A quantum dot of 15 unit cubes in three layers

Layer 1:
· · · · ·
· A B C ·
D E F · ·

Layer 2:
· · · G H
· I J K ·
· L M · ·

Layer 3:
· · · · ·
· N O · ·
· · · · ·

Layers are stacked along z, with x to the right and y up the page. Bound the lowest eigenvalue λ of the continuum −∇² in the union of A to O, with ψ = 0 on its surface. Which shared faces matter most to the lower bound?

Bounds are rounded outwards (lower ones down, upper ones up). Gaps and losses come from the printed bounds.

Enlarging the dot lowers λ, so the enclosing 5×3×3 box gives λ ≥ π²(1/25 + 1/9 + 1/9) ≥ 2.588. The ball of the same volume 15, with a radius just under 1.5300, lies lower too (Faber–Krahn), so λ ≥ π²/1.5300² ≥ 4.216. Along a wall-to-wall chord of length ℓ, the kinetic energy is at least π²/ℓ² per unit probability. Summed over the axis-parallel chords through a point, 1/ℓ² is 1/9 + 1/9 + 1/4 = 17/36 in A, B, I and J; 1/9 + 1/4 + 1/4 = 11/18 in E, F and K; 1/4 + 1/4 + 1/4 = 3/4 in L and M; 1/9 + 1/4 + 1 = 49/36 in C, N and O; 1/4 + 1/4 + 1 = 3/2 in G; 1/9 + 1 + 1 = 19/9 in D; and no less in H. So λ ≥ 17π²/36 ≥ 4.660.

A plane section, which costs at least its own lowest level (certified separately), can replace two of the chords. Each cube then pays for its section and for the chord normal to it.

normal | sections and their lower bounds | a cheapest cube | λ ≥
x | AEILN, BFJMO 4.69; CGK 9.58; D, H 19.73 | A: 4.69 + π²/9 | 5.78
y | ABCIJKNO 2.72; DEFLM 4.69; GH 12.33 | A: 2.72 + π²/4 | 5.18
z | ABCDEF 4.49; GHIJKLM 4.66; NO 12.33 | A: 4.49 + π²/9 | 5.58

The inscribed 2×2×2 box ABEFIJLM gives λ ≤ 3π²/4 ≤ 7.403. A better trial state mixes the normalized ground states of four boxes, each extended by zero: u₁ on ABEFIJLM (2×2×2, level 7.403), u₂ on ABCIJK (3×1×2, level 13.44), u₃ on ABIJNO (2×1×3, level 13.44) and u₄ on DEF (3×1×1, level 20.84). Where they overlap, (∫uᵢuⱼ, ∫∇uᵢ·∇uⱼ) is (0.486, 2.94) for u₁u₂ and u₁u₃; (0.291, 1.77) for u₁u₄; (0.656, 7.92) for u₂u₃. These are rounded to the safe side, and ψ = 50u₁ + 3u₂ + 3u₃ + u₄ has ∫ψ² ≥ 2851.508 and ∫|∇ψ|² ≤ 20853.82, so λ ≤ 7.314.

Hersch's method gives each shared face its own number p, and adds p∫ψ² over that face to the energy on one side and −p∫ψ² on the other, which changes nothing in total. Each cube then separates into intervals with these Robin coefficients at their ends (∞ at walls), and λ is at least the lowest cube's level. The table gives each interval's two coefficients and its ground state, with rounded constants and coordinates measured within the cube, and adds up the exact levels, each rounded down.

cube | x ends: ground state | y | z | level ≥
A | (∞, −0.1): sin(1.50x) | (−0.2, ∞): sin(1.43(1−y)) | (∞, −0.1): sin(1.50z) | 2.26 + 2.05 + 2.26 = 6.57
B | (0.1, 2.1): sin(1.15(1−x) + 0.50) | (0.4, ∞): sin(1.79(1−y)) | (∞, −0.2): sin(1.43z) | 1.33 + 3.20 + 2.05 = 6.58
C | (−2.1, ∞): sinh(2.03(1−x)) | (∞, ∞): sin(πy) | (∞, −0.7): sin(0.921z) | −4.12 + 9.86 + 0.84 = 6.58
D | (∞, −3.6): sinh(3.59x) | (∞, ∞): sin(πy) | (∞, ∞): sin(πz) | −12.93 + 9.86 + 9.86 = 6.79
E | (3.6, −0.2): sin(1.09x + 0.30) | (∞, 0.2): sin(1.69y) | (∞, 0): sin(πz/2) | 1.19 + 2.85 + 2.46 = 6.50
F | (0.2, ∞): sin(1.69(1−x)) | (∞, −0.4): sin(1.26y) | (∞, −0.2): sin(1.43z) | 2.85 + 1.59 + 2.05 = 6.49
G | (∞, 3.6): sin(2.53x) | (−3.1, ∞): sinh(3.09(1−y)) | (∞, ∞): sin(πz) | 6.39 − 9.54 + 9.86 = 6.71
H | (−3.6, ∞): sinh(3.59(1−x)) | (∞, ∞): sin(πy) | (∞, ∞): sin(πz) | −12.93 + 9.86 + 9.86 = 6.79
I | (∞, −0.1): sin(1.50x) | (0.2, ∞): sin(1.69(1−y)) | (0.1, 2.3): sin(1.18(1−z) + 0.47) | 2.26 + 2.85 + 1.39 = 6.50
J | (0.1, 1.9): sin(1.12(1−x) + 0.53) | (0.7, ∞): sin(1.92(1−y)) | (0.2, 2.5): sin(1.26(1−z) + 0.47) | 1.26 + 3.68 + 1.58 = 6.52
K | (−1.9, ∞): sinh(1.80(1−x)) | (∞, 3.1): sin(2.47y) | (0.7, ∞): sin(1.92(1−z)) | −3.24 + 6.09 + 3.68 = 6.53
L | (∞, −0.2): sin(1.43x) | (∞, −0.2): sin(1.43y) | (0, ∞): cos(πz/2) | 2.05 + 2.05 + 2.46 = 6.56
M | (0.2, ∞): sin(1.69(1−x)) | (∞, −0.7): sin(0.921y) | (0.2, ∞): sin(1.69(1−z)) | 2.85 + 0.84 + 2.85 = 6.54
N | (∞, −0.3): sin(1.35x) | (∞, ∞): sin(πy) | (−2.3, ∞): sinh(2.25(1−z)) | 1.82 + 9.86 − 5.06 = 6.62
O | (0.3, ∞): sin(1.74(1−x)) | (∞, ∞): sin(πy) | (−2.5, ∞): sinh(2.46(1−z)) | 3.03 + 9.86 − 6.08 = 6.81

Hence λ ≥ 6.49, set by F, which beats the planes' 5.78. Subdividing tightens this. Each row below uses the optimal p on its grid for the lower bound, and Rayleigh–Ritz with piecewise triquadratic functions for the upper one. Graded parts grow as 1:3:5 from both ends.

parts per side | numbers p | functions | lower | upper | gap/upper | time
1 | 21 | 45 | 6.55 | 7.00 | 6.4% | 8 ms
2 equal | 264 | 619 | 6.68 | 6.91 | 3.3% | 40 ms
4 equal | 2496 | 6231 | 6.77 | 6.89 | 1.7% | 0.5 s
4 graded | 2496 | 6231 | 6.805 | 6.876 | 1.0% | 0.6 s
6 graded | 8856 | 22595 | 6.836 | 6.872 | 0.52% | 5.3 s

The undivided cubes give 6.551 with optimal p. Here one face at a time is held at p = 0, a plain Neumann cut, and the others are re-optimized.

face | size of its best p | λ ≥ | loss
J–O | 2.57 | 6.238 | 0.313
J–K | 1.92 | 6.300 | 0.251
D–E | 3.64 | 6.377 | 0.174
I–N | 2.29 | 6.383 | 0.168
J–M | 0.68 | 6.393 | 0.158
B–C | 2.09 | 6.395 | 0.156
G–K | 3.13 | 6.463 | 0.088
B–F | 0.35 | 6.523 | 0.028
I–L | 0.26 | 6.535 | 0.016
C–K | 0.74 | 6.540 | 0.011
F–M | 0.22 | 6.541 | 0.010
B–J | 0.18 | 6.541 | 0.010
G–H | 3.64 | 6.542 | 0.009
A–E | 0.22 | 6.542 | 0.009

No other face costs more than the last row.